Weighted Anderson clusters for the spin-(5/2, ½, 3/2) Heisenberg period-three chain

Each cell n ∈ ℤ has spins aₙ, bₙ and cₙ of lengths 5/2, ½ and 3/2 (ħ = 1), and

H = Σₙ [aₙ·bₙ + 1.5 bₙ·cₙ + 2 cₙ·aₙ₊₁].

Bound the ground-state energy per cell, e, by sharing each coupling among its copies in a finite cluster, equally and then optimally.

Gaps and percentage ranges come from the printed, rounded bounds, and the ranges are rounded outwards (lower ends down, upper ends up).

If the translates of K add up to H, then e is at least K's lowest level. All bounds are verified and rounded outwards. On the consecutive sites a₁, b₁, c₁, a₂ (written a₁…a₂), equal shares give

K = a₁·b₁ + (3/2) b₁·c₁ + 2 c₁·a₂.

The lowest sectors of K begin at −13.1132 for total spin 1 (6 multiplets), −12.866 for 2 (8), −12.408 for 3 (8) and −10.626 for 4 (7). So e ≥ −13.114.

On a₁…b₂, equal shares give

K = (1/2) (a₁·b₁ + a₂·b₂) + (3/2) b₁·c₁ + 2 c₁·a₂.

The lowest sectors of K begin at −11.857 for total spin ½ (8 multiplets), −13.0894 for 3/2 (14), −12.773 for 5/2 (16) and −12.006 for 7/2 (15). So e ≥ −13.090.

The lowest multiplet has ⟨a₁·b₁⟩ = −1.54 and ⟨a₂·b₂⟩ = −1.72. To first order, moving part of a positive coupling to a copy with a higher mean raises the level. Optimizing and rounding gives

K = 0.75 a₁·b₁ + 0.25 a₂·b₂ + 1.5 b₁·c₁ + 2 c₁·a₂.

The lowest sectors of K begin at −12.467 for total spin ½, −13.05404 for 3/2, −12.690 for 5/2 and −11.959 for 7/2. So e ≥ −13.055. This cluster's −13.051 in the table below uses the shares before rounding.

Matrix-product states of bond dimension χ give e ≤ −12.010 (χ = 2), −12.864 (χ = 4), −12.894 (χ = 8), −12.908 (χ = 16) and −12.910 (χ = 32 to 48). For 8 of the 13 clusters tried, picked by their results, the table has the lower bound with equal shares, that level's total spin, and the bound with optimized shares. A gap is the distance to −12.910 as a fraction of |e| ≈ 12.910.

cluster | spins | states | equal shares | total spin | gap | optimized | gap | time
b₁…b₂ | 4 | 96 | −13.220 | 1 | 2.4% | −13.220 | 2.4% | 0.02 s
c₁…c₂ | 4 | 192 | −13.338 | 2 | 3.3% | −13.338 | 3.3% | 0.02 s
a₁…a₂ | 4 | 288 | −13.114 | 1 | 1.6% | −13.114 | 1.6% | 0.01 s
a₁…b₂ | 5 | 576 | −13.090 | 3/2 | 1.4% | −13.051 | 1.1% | 0.03 s
a₁…c₂ | 6 | 2304 | −13.166 | 0 | 2.0% | −13.051 | 1.1% | 0.1 s
a₁…a₃ | 7 | 13824 | −12.973 | 5/2 | 0.49% | −12.967 | 0.44% | 0.2 s
b₁…b₃ | 7 | 4608 | −13.105 | ½ | 1.5% | −13.007 | 0.75% | 0.1 s
a₁…b₃ | 8 | 27648 | −13.013 | 2 | 0.80% | −12.961 | 0.40% | 1 s

So −12.961 ≤ e ≤ −12.910. The lower bound comes from the row a₁…b₃, by a separate certificate that is not printed. The cluster c₁…c₂, which cuts b₁·c₁ on the left and c₂·a₃ on the right, leaves an optimized gap of 0.428, which is 2.1 times the 0.204 of a₁…a₂, which cuts c₀·a₁ on the left and a₂·b₂ on the right. On b₁…b₃ optimizing gains 0.098. With the rest kept equal, reweighting aₙ·bₙ alone recovers 43% of the unrounded gain; bₙ·cₙ alone, 28%; cₙ·aₙ₊₁ alone, 18% (separate gains need not add up).

On a₁…b₃, the rounded shares below, listed from left to right, prove e ≥ −12.962. This cluster's −12.961 in the table above uses the shares before rounding. At the optimum, some state of the lowest level gives all copies of a term one mean. The means are uncertified.

term | copies' means at equal shares | new shares | common mean at the optimum | trial state
aₙ·bₙ | −1.56, −1.49, −1.73 | 0.32, 0.64, 0.04 | −1.580 | −1.567
bₙ·cₙ | −0.77, −0.76 | 0.7, 0.8 | −0.719 | −0.696
cₙ·aₙ₊₁ | −5.13, −5.13 | 1.16, 0.84 | −5.151 | −5.150

The classical energy is −9.875, so fluctuations deepen it by 30.7 to 31.3%. Linear spin-wave theory gives −12.7471, above [−12.961, −12.910].

With coupling J on cₙ·aₙ₊₁, the cluster a₁…b₂ has these rounded best shares. The upper bounds use χ ≤ 16.

J | equal-share bound | shares of aₙ·bₙ | e ≥ | e ≤
0.5 | −5.546 | 0.9, 0.1 | −5.417 | −5.308
1 | −8.016 | 0.9, 0.1 | −7.931 | −7.800
3 | −18.245 | 0.75, 0.25 | −18.225 | −18.080
4 | −23.436 | 0.75, 0.25 | −23.425 | −23.281